The order of the low levels of BeHeH⁵⁺ (line with spacings R and 2R, R = 1 bohr)

Two electrons move in the continuum around fixed nuclei: He, Be and H lie on a line in that order, with spacings R and 2R, where R = 1. In atomic units Ĥ = h₁ + h₂ + 1/r₁₂, with h = −∇²/2 − 2/r_He − 4/r_Be − 1/r_H. Energies omit the nuclear repulsion, 8/1 + 4/2 + 2/3 ≈ 10.667. The point group is C∞v, of whose rotations about the z axis only multiples of 45° are used to sort the states. Levels are numbered 1¹Σ⁺, 2¹Σ⁺, … in each sector. How much of their order can be proved?

Bounds are rounded outwards (lower ones down, upper ones up). Gaps come from the printed numbers.

The states of h below −1.98 are counted by the eigenvalues above 1 of its Birman–Schwinger kernel. Expanding that in 1518 Sturmians, with a bound on the rest, shows that eigenvalue number 15 is at most 0.947, so there are only 14: 6×σ + 3×π + δ. Gaussian orbitals |i⟩ approximate those, and 3×σ + 2×π more allow for correlation. Bounds on their residuals prove h ≥ Σ eᵢ|i⟩⟨i| − 1.98(1 − P), where P projects on all 21. These are the main ones used below, with their radius about the centre of charge, their mean inverse distance from each kind of centre (which shows where they sit) and their e:

orbital | √⟨r²⟩ | ⟨1/r_He⟩ | ⟨1/r_Be⟩ | ⟨1/r_H⟩ | e
1σ | 0.441 | 1.06 | 3.96 | 0.49 | −10.541
2σ | 1.10 | 2.30 | 1.25 | 0.36 | −5.746
1π | 1.15 | 0.87 | 1.15 | 0.44 | −4.031
3σ | 1.42 | 0.57 | 1.07 | 0.76 | −3.808
4σ | 1.8 | 0.75 | 0.72 | 0.76 | −2.858

Without repulsion a configuration has its bare energy, the sum of its e. A state with an electron outside P is only known to lie above −10.541 − 1.98 = −12.521, a ceiling on every bound from these orbitals. Bazley's projection restores part of the repulsion: by Cauchy–Schwarz, 1/r₁₂ is at least the operator that is (Q r₁₂ Q)⁻¹ on a set Q of configurations and 0 elsewhere, so that replacement lowers every level. Here Q holds all 441 products, and the true Ĥ in the same space gives upper bounds (28 s). Each gap is relative to the level's distance below the one-electron ion at −10.540.

level | leading configuration (uncertified) | its bare energy | lower | upper | gap
1¹Σ⁺ | (1σ)² 98% | −10.541 − 10.541 = −21.082 | −18.977 | −18.759 | 2.7%
1³Σ⁺ | 1σ 2σ over 99% | −10.541 − 5.746 = −16.287 | −15.320 | −15.297 | 0.48%
2¹Σ⁺ | 1σ 2σ 97% | −10.541 − 5.746 = −16.287 | −15.127 | −15.045 | 1.8%
1³Π | 1σ 1π 97% | −10.541 − 4.031 = −14.572 | −13.629 | −13.601 | 0.91%
2³Σ⁺ | 1σ 3σ 97% | −10.541 − 3.808 = −14.349 | −13.570 | −13.550 | 0.66%
1¹Π | 1σ 1π 95% | −10.541 − 4.031 = −14.572 | −13.537 | −13.476 | 2.1%
3¹Σ⁺ | 1σ 3σ 92% | −10.541 − 3.808 = −14.349 | −13.484 | −13.428 | 1.9%
3³Σ⁺ | 1σ 4σ 93% | −10.541 − 2.858 = −13.399 | −12.789 | −12.739 | 2.3%
4¹Σ⁺ | 1σ 4σ 90% | −10.541 − 2.858 = −13.399 | −12.775 | −12.712 | 2.9%

The same calculation puts every other level at −12.521 or above, so exactly 4·1 + 1·2 + 3·3 + 1·6 = 21 states lie lower, counting each level's spin and spatial degeneracy. The proved order is 1¹Σ⁺ < 1³Σ⁺ < 2¹Σ⁺ < 1³Π < 2³Σ⁺ < {1¹Π, 3¹Σ⁺} < {3³Σ⁺, 4¹Σ⁺}, with overlapping enclosures in braces. Repulsion puts 2³Σ⁺ below 1¹Π, although 1σ 3σ starts 0.223 above 1σ 1π.

Separate Temple–Lehmann bounds with correlated Gaussians narrow 1¹Σ⁺ to [−18.7728087, −18.7727971], 1³Σ⁺ to [−15.3001549, −15.3000675] and 1³Π to [−13.607156, −13.606539].

Where one configuration makes up at least half of both a triplet and a singlet of the same symmetry, the best of these enclosures test Hund's rule. The means are those of the pure configuration in each spin:

configuration | levels | ⟨r₁₂⟩ | ⟨1/r₁₂⟩ | singlet − triplet | lower level
1σ 2σ | 1³Σ⁺, 2¹Σ⁺ | 1.13, 1.03 | 1.01, 1.28 | [0.1730675, 0.2551549] | triplet
1σ 1π | 1³Π, 1¹Π | 1.17, 1.09 | 1.02, 1.20 | [0.069539, 0.131156] | triplet
1σ 3σ | 2³Σ⁺, 3¹Σ⁺ | 1.41, 1.38 | 0.839, 1.01 | [0.066, 0.142] | triplet
1σ 4σ | 3³Σ⁺, 4¹Σ⁺ | 1.72, 1.71 | 0.683, 0.715 | [−0.036, 0.077] | undecided